15 strictly correlated electrons in a super-Gaussian dot with an exponential core

In the continuous plane, 15 electrons have a density ρ that is the sum of a part ∝ exp(−2r), holding 3, and a part ∝ exp(−r³/8), holding 12. Pairs at distance d repel with w = exp(−d/5)/d. V is the least mean repulsion of any plan, a joint distribution of the 15 positions with density ρ.

Bounds on V are rounded outwards (lower ones down, upper ones up), and percentages come from the printed numbers unless stated otherwise.

A first bound uses only ∫r²ρ ≈ 3·1.5 + 12·2.64 ≈ 36.2. As Σ_{i<j} d² = 15Σ|r_i|² − |Σr_i|², the mean d² of the 105 pairs is at most (1/7)·36.2 ≈ 5.17, and since w is falling and convex in d², V is at least 105 times w at that d²: V ≥ 29.3.

Upper bounds. The mean number N(r) within r is 1, 2, … at r = 0.378, 0.567, 0.727, 0.871, 1.01, 1.14, 1.27, 1.40, 1.53, 1.67, 1.82, 1.99, 2.20, 2.51. Cut ρ into 1500 thin annuli of equal weight, deal them into 100 equally likely configurations, optimize each one's angles and rotate it at random. Placing electrons at N(r) = t, 1 + t, 2 + t, … for 0 < t < 1 gives V ≤ 45.788, the zigzag t, 2 − t, 2 + t, 4 − t, 4 + t, … gives 45.678, and annealing the deal gives 45.639 (22 s).

Lower bounds. Suppose w ≥ g = u(r) + u(r′) + Σ_{l≤L} K_l(r, r′) cos lθ at all radii and mutual angles θ, where each kernel K_l is positive semidefinite. Summed over all pairs and self-pairs, its term is a sum of squared multipole moments, which average at least those of ρ (zero for l > 0). So V ≥ 14∫ρu + ½∬ρρK₀ − ½Σ∫ρK_l(r, r). A semidefinite program finds g in 20 radial splines, and interval arithmetic checks it everywhere, lowering it slightly where needed. Gaps to the best plan are relative to its repulsion:
L | unknowns | V ≥ | gap | time | g at r = r′ = 1.3
0 | 210 | 27.974 | 39% | 6 s | 0.229
1 | 420 | 38.906 | 15% | 9 s | 0.374 + 0.218 cos θ
2 | 630 | 43.003 | 5.8% | 11 s | 0.464 + 0.345 cos θ + 0.110 cos 2θ
3 | 840 | 44.654 | 2.2% | 13 s | 0.524 + 0.435 cos θ + 0.182 cos 2θ + 0.059 cos 3θ
4 | 1050 | 45.286 | 0.77% | 11 s | 0.563 + 0.498 cos θ + 0.229 cos 2θ + 0.097 cos 3θ + 0.031 cos 4θ
6 | 1470 | 45.567 | 0.16% | 17 s | 0.600 + 0.557 cos θ + 0.278 cos 2θ + 0.136 cos 3θ + 0.060 cos 4θ + 0.022 cos 5θ + 0.005 cos 6θ
8 | 1890 | 45.568 | 0.16% | 39 s | 0.601 + 0.559 cos θ + 0.280 cos 2θ + 0.137 cos 3θ + 0.062 cos 4θ + 0.023 cos 5θ + 0.006 cos 6θ + 0.001 cos 7θ
Terms of g under 0.0005 in size are left out.

So 45.568 ≤ V ≤ 45.639. What follows is uncertified. In the best plan, multipole fluctuations account for 3% of the unrounded gap (l = 0), 9% (l = 1), 6% (l = 2), 5% (l = 3), 2% (l = 4) and 4% (l = 5). The rest is any other l, w − g on the plan's pairs, and discretization.

The bound's derivative approximates the Kantorovich potential v = δV/δρ; a trap −v would balance the repulsion. The last three columns are averages over the best plan, for an electron at r and for the count within r:
r | N(r) | ρ | v − v(3.1) | outward force | distance to nearest neighbour | count's variance
0.16 | 0.21 | 2.4 | 7.89 | 1.3 | 0.68 | 0.2
0.28 | 0.59 | 2.1 | 7.71 | 1.9 | 0.70 | 0.2
0.59 | 2.14 | 1.6 | 6.92 | 3.1 | 0.74 | 0.3
0.82 | 3.64 | 1.4 | 6.16 | 3.5 | 0.79 | 0.4
1 | 4.95 | 1.2 | 5.53 | 3.5 | 0.81 | 0.6
1.2 | 6.47 | 1.0 | 4.82 | 3.6 | 0.90 | 0.2
1.4 | 8.01 | 0.87 | 4.10 | 3.6 | 0.93 | 0.6
1.6 | 9.50 | 0.71 | 3.40 | 3.4 | 1.0 | 0.4
1.9 | 11.47 | 0.49 | 2.44 | 2.9 | 1.1 | 0.5
2.2 | 12.98 | 0.30 | 1.63 | 2.4 | 1.2 | 0.4
2.7 | 14.41 | 0.099 | 0.601 | 1.7 | 1.6 | 0.2
3.1 | 14.83 | 0.029 | 0 | 1.3 | 1.9 | 0.1

How closely the rounded series for g follow w at r = r′ = 1.3:
θ | w | L = 1 | L = 2 | L = 4 | L = 8
15° | 2.753 | 0.585 | 0.893 | 1.326 | 1.517
30° | 1.299 | 0.563 | 0.818 | 1.093 | 1.167
45° | 0.824 | 0.528 | 0.708 | 0.816 | 0.822
60° | 0.593 | 0.483 | 0.582 | 0.585 | 0.591
75° | 0.460 | 0.430 | 0.458 | 0.440 | 0.459
90° | 0.377 | 0.374 | 0.354 | 0.365 | 0.377
105° | 0.321 | 0.318 | 0.279 | 0.320 | 0.320
120° | 0.283 | 0.265 | 0.237 | 0.281 | 0.282
150° | 0.241 | 0.185 | 0.220 | 0.231 | 0.241
180° | 0.229 | 0.156 | 0.229 | 0.228 | 0.229

Each program's dual is a relaxed pair distribution. In any plan 15 + 2⟨Σ_{i<j} cos lθ⟩ is a mean square, but these distributions need to keep it nonnegative only for l ≤ L:
l | L = 1 | L = 2 | L = 4 | L = 8 | plan
1 | 0.1 | 0.3 | 0.1 | 0.1 | 0.1
2 | −186 | 0.4 | 1.4 | 1.6 | 2.0
3 | 54 | −170 | 0.4 | 1.3 | 0.9
4 | 200 | 69 | 8 | 1.9 | 3
5 | −47 | 27 | −114 | 16 | 15
6 | −144 | 162 | 90 | 4 | 3